Pairing of 10 active spin-½ atoms in shells of a 2:1 prolate trap: quasi-spin bounds

Above one frozen level, the model keeps three levels at ε = 0, 1, 2 (in model units), with room for Ω = 1, 3, 3 time-reversed pairs. All 10 spin-½ atoms are paired (seniority 0). With p_j pairs in level j, and S₊ = Σ S_j₊ creating a pair in any state,
H = 2 p₂ + 4 p₃ − G S₊S₋, G = 1.5.
Bound the lowest energy E in this sector.

Bounds are rounded outwards (lower ones down, upper ones up), and the terms that go into them to the safe side. Gaps come from the printed numbers, unless stated otherwise.

The levels are quasi-spins 1/2, 3/2, 3/2, with S_j₊S_j₋ = p_j(Ω_j − p_j + 1). The Fermi sea p = (1, 3, 1) gives E ≤ 10 − 1.5·(1·1 + 3·1 + 1·3) = −0.5. The total quasi-spin is ≤ 7/2, so its Casimir gives S₊S₋ ≤ 5·3 = 15 and E ≥ 10 − 1.5·15 = −12.5. The state φ that attains 15 fills each level to 5/7, and has energy (5/7)·18 − 22.5 ≤ −9.64.

Pair vibrations (RPA). Close the lowest two levels, with four pairs and energy 6. Let b = S_j₋/√Ω_j above and S_j₊/√Ω_j below. Then b†b is at most the number of excitations and [b, b†] ≤ 1, so Bogoliubov's sum of squares for true bosons, if stable, still bounds H from below. Give the bosons the coupling 0.13, and bound the other 1.37 of G by the Casimir. The modes solve
1/z + 3/(z − 2) + 3/(4 − z) = 1/0.13.
At z = 3.435 the left side is at most 0.2912 + 2.0906 + 5.3098 < 1/0.13, so this chemical potential is stable, and the roots below that are ≤ 0.118 and 2.578. Their shifts from the closed levels give the zero-point energy, and the extra pair counts at the chemical potential, so E ≥ 6 + 3.435 − (0.118 − 0) − (2.578 − 2) − 1.37·15 ≥ −11.82.

Two-level pieces. Write H as a sum of two pieces, each with one step of the spectrum and a share of G, so that E is at least the sum of their minima. With q pairs above level k, a piece is tridiagonal in q, for two quasi-spins that Perron–Frobenius makes maximal.
k | piece | quasi-spins | q | lowest ≥
1 | 2 q − 0.525 S₊S₋ | 1/2, 3 | 4 to 5 | 0.522
2 | 2 q − 0.975 S₊S₋ | 2, 3/2 | 1 to 3 | −10.584
Piece 1 has diagonal (1.175, 4.75) and off-diagonal −0.525·(√10). Shifted by −0.522, its pivots are 0.653, 0.0071 > 0.
Piece 2 has diagonal (−4.825, −5.75, −2.775) and off-diagonal −0.975·(4, √18). Shifted by 10.584, its pivots are 5.76, 2.19, 0.0060 > 0.
Summing both, E ≥ −10.062.

Schur complement. The state φ draws 5 of 7 places without replacement, so its energy variance is (5·2/6)·[60/7 − (18/7)²] ≤ 3.266. Orthogonal to φ the quasi-spin is ≤ 5/2, so S₊S₋ ≤ 4·2 and H ≥ 10 − 1.5·8 = −2. With φ's energy rounded down, the lower root of (−9.643 − E)(−2 − E) = 3.266 gives E ≥ −10.049.

Barta. No off-diagonal element of H is positive, so E is at least the least local energy Hψ/ψ of any ψ > 0. With the amplitude Π x_j^p_j on each placement of the 5 pairs, Hψ/ψ = Σ 2ε_j p_j − G[5 + (Σ p_j/x_j)(Σ (Ω_j − p_j) x_j)]. For x = 1, 0.8463, 0.6958, the four lowest of the 5 fillings p and the highest are
(1, 3, 1): 10 − 1.5·(5 + 5.98204·1.3916) ≥ −9.9870
(1, 1, 3): 14 − 1.5·(5 + 6.4932·1.6926) ≥ −9.9856
(0, 2, 3): 16 − 1.5·(5 + 6.67482·1.8463) ≥ −9.9856
(1, 2, 2): 12 − 1.5·(5 + 6.23762·1.5421) ≥ −9.9286
(0, 3, 2): 14 − 1.5·(5 + 6.4192315·1.6958) ≥ −9.8286
So E ≥ −9.9870.

The projected BCS state (S₁₊ + 0.84 S₂₊ + 0.69 S₃₊)⁵|0⟩/5! has a squared norm of about 2.15, the t⁵ coefficient of (1 + t) (1 + 0.7056 t)³ (1 + 0.4761 t)³. It has ⟨p⟩ ≈ 0.814, 2.24, 1.95 and, from unrounded values, Σ 2ε_j⟨p_j⟩ ≤ 12.26837 and ⟨S₊S₋⟩ ≥ 14.80644, so E ≤ 12.26837 − 1.5·14.80644 ≤ −9.9412. Barta's least and greatest local energies Hψ/ψ for a converged ψ > 0 (5 components, 8 ms) give −9.9415 ≤ E ≤ −9.9414, with ⟨p⟩ ≈ 0.813, 2.24, 1.95. That upper bound is a gain of 9.4414 on the sea, of which this projected state misses 0.0021%.

The column G = 1.5 gives the gap from each lower bound above to −9.9414, as a share of that gain. The other two use their own gains, and retuned, unrounded bounds.
method | G = 0.375 | G = 1.5 | G = 6 | time
Casimir | 154% | 27% | 6.1% | <1 ms
bosons | 73% | 20% | 4.6% | 30 ms
two-level pieces | 14% | 1.3% | 0.076% | 6 ms
Schur | 76% | 1.1% | 0.014% | <1 ms
Barta | 8.7% | 0.48% | 0.026% | 7 ms